Flux 0 or π in the spinless t–V model on the diamond chain

Spinless fermions move on an infinite one-dimensional lattice with sites A, B and C in each cell. Each cell's bonds, with the far end's cell offset in brackets, are A–B, A–C, B–A(1), C–A(1). Coordination numbers are 4 for A, and 2 for B and C.

  H = Σ_bonds [−t T_ij + V n_i n_j],

with T_ij = c†_i c_j + h.c. and n_i = c†_i c_i. Here t = 1 and V = 2. In a second model t has the opposite sign on A–B, in every cell. Which has the lower ground-state energy per site e, at n = 1/6, 1/3, 1/2, 2/3 and 5/6 fermions per site?

Bounds are rounded outwards (lower ones down, upper ones up). Gaps come from the printed numbers.

Only the product of signs around a ring matters. The mean diagonal element of the k-th power of the matrix −t_ij sums closed walks of k steps. For k = 2 to 6 it is 8/3, 0, 16, 0 and 320/3 in the first model, and 8/3, 0, 32/3, 0 and 128/3 in the second, so rings of four sites tell them apart.

Lower bounds come from Anderson's argument. In a symmetry-averaged state equivalent terms have equal means, so one cell of H − μ Σ n_i has the same mean as any cluster operator h with the same total coefficient for each type of term. That mean is at least the lowest level of h over all particle numbers. The equivalent sites are B ~ C. In the second model the symmetries may change signs of c, so within a type a hopping on a reversed bond counts with a minus sign. The coefficients are optimized on the sites A0 B0 C0 A1 B1 C1, and then on A0 B0 C0 A1 B1 C1 A2 B2 C2 A3 B3 C3 A4, in 2 s a point. Sites are named by position, so B1 is site B of cell 1. Upper bounds are from matrix-product states of bond dimension up to 56. The gap between the two is given relative to the energy that the upper bound gains over uncorrelated sites, filled at random.

For the first model at n = 1/2, with sites numbered from 1 as listed, the coefficients on six sites, at μ = 0.93, round to
  h = −0.56(T_12 + T_13)/2 − 1.64(T_24 + T_34)/2 − 1.8(T_45 + T_46)/2 + 0.65(n_1 n_2 + n_1 n_3)/2 + 5.67(n_2 n_4 + n_3 n_4)/2 + 1.68(n_4 n_5 + n_4 n_6)/2 + 0.09 n_1 − 1.02 n_4 − 1.68(n_2 + n_3)/2 − 0.18(n_5 + n_6)/2.
With 0, 1, 2, … fermions the lowest levels are about 0.00, −2.518, −2.517, −2.514, −2.513, −1.68, 5.21. The proved minimum gives e ≥ [−2.5183 + 0.93 × 1.5]/3 ≥ −0.3745. A separate certificate, not shown, has less rounded coefficients, and its own minimum over all particle numbers gives −0.3735.

For the second, the coefficients on six sites, at μ = 1, round to
  h = 0.13 T_12 − 0.13 T_13 − 0.83 T_24 − 0.83 T_34 + 1.04 T_45 − 1.04 T_46 + 0.16 n_1 n_2 + 0.16 n_1 n_3 + 2.85 n_2 n_4 + 2.85 n_3 n_4 + 0.99 n_4 n_5 + 0.99 n_4 n_6 + 0.05 n_1 − 1.05 n_4 − 0.75 n_2 − 0.75 n_3 − 0.25 n_5 − 0.25 n_6.
The levels are about 0.00, −2.665, −2.665, −2.54, −2.660, −2.24, 5.00. The proved minimum gives e ≥ [−2.6652 + 1 × 1.5]/3 = −0.3884. A separate certificate with less rounded coefficients gives −0.3875.

The table's other lower bounds, including all those on 13 sites, come from separate certificates that are not shown. Unless stated otherwise, what follows uses the better lower bound in each row.
n | model | lower bound, 6 sites | lower bound, 13 sites | upper bound | uncorrelated sites | gap
1/6 | first | −0.4715 | −0.4222 | −0.4132 | 0.0741 | 1.8%
1/6 | second | −0.3334 | −0.3334 | −0.3333 | 0.0741 | 0.025%
1/3 | first | −0.5223 | −0.4681 | −0.4216 | 0.2963 | 6.5%
1/3 | second | −0.5293 | −0.5246 | −0.5243 | 0.2963 | 0.037%
1/2 | first | −0.3735 | −0.3384 | −0.3095 | 0.6667 | 3.0%
1/2 | second | −0.3875 | −0.3692 | −0.3152 | 0.6667 | 5.5%
2/3 | first | −0.2088 | −0.1972 | −0.1971 | 1.1852 | 0.0072%
2/3 | second | −0.2088 | −0.2084 | −0.2083 | 1.1852 | 0.0072%
5/6 | first | 1.0893 | 1.1286 | 1.1336 | 1.8519 | 0.70%
5/6 | second | 1.1951 | 1.1952 | 1.1953 | 1.8519 | 0.015%

The second energy minus the first lies, at
  n = 1/6: between −0.3334 + 0.4132 = 0.0798 and −0.3333 + 0.4222 = 0.0889, so the first model is lower.
  n = 1/3: between −0.5246 + 0.4216 = −0.103 and −0.5243 + 0.4681 = −0.0562, so the second model is lower.
  n = 1/2: between −0.3692 + 0.3095 = −0.0597 and −0.3152 + 0.3384 = 0.0232, so these bounds do not decide. The trial energies differ by −0.0057.
  n = 2/3: between −0.2084 + 0.1971 = −0.0113 and −0.2083 + 0.1972 = −0.0111, so the second model is lower.
  n = 5/6: between 1.1952 − 1.1336 = 0.0616 and 1.1953 − 1.1286 = 0.0667, so the first model is lower.
The 6-site bounds already decide n = 1/6, 1/3 and 5/6. By continuity the two energies cross between n = 1/6 and 1/3, and between n = 2/3 and 5/6.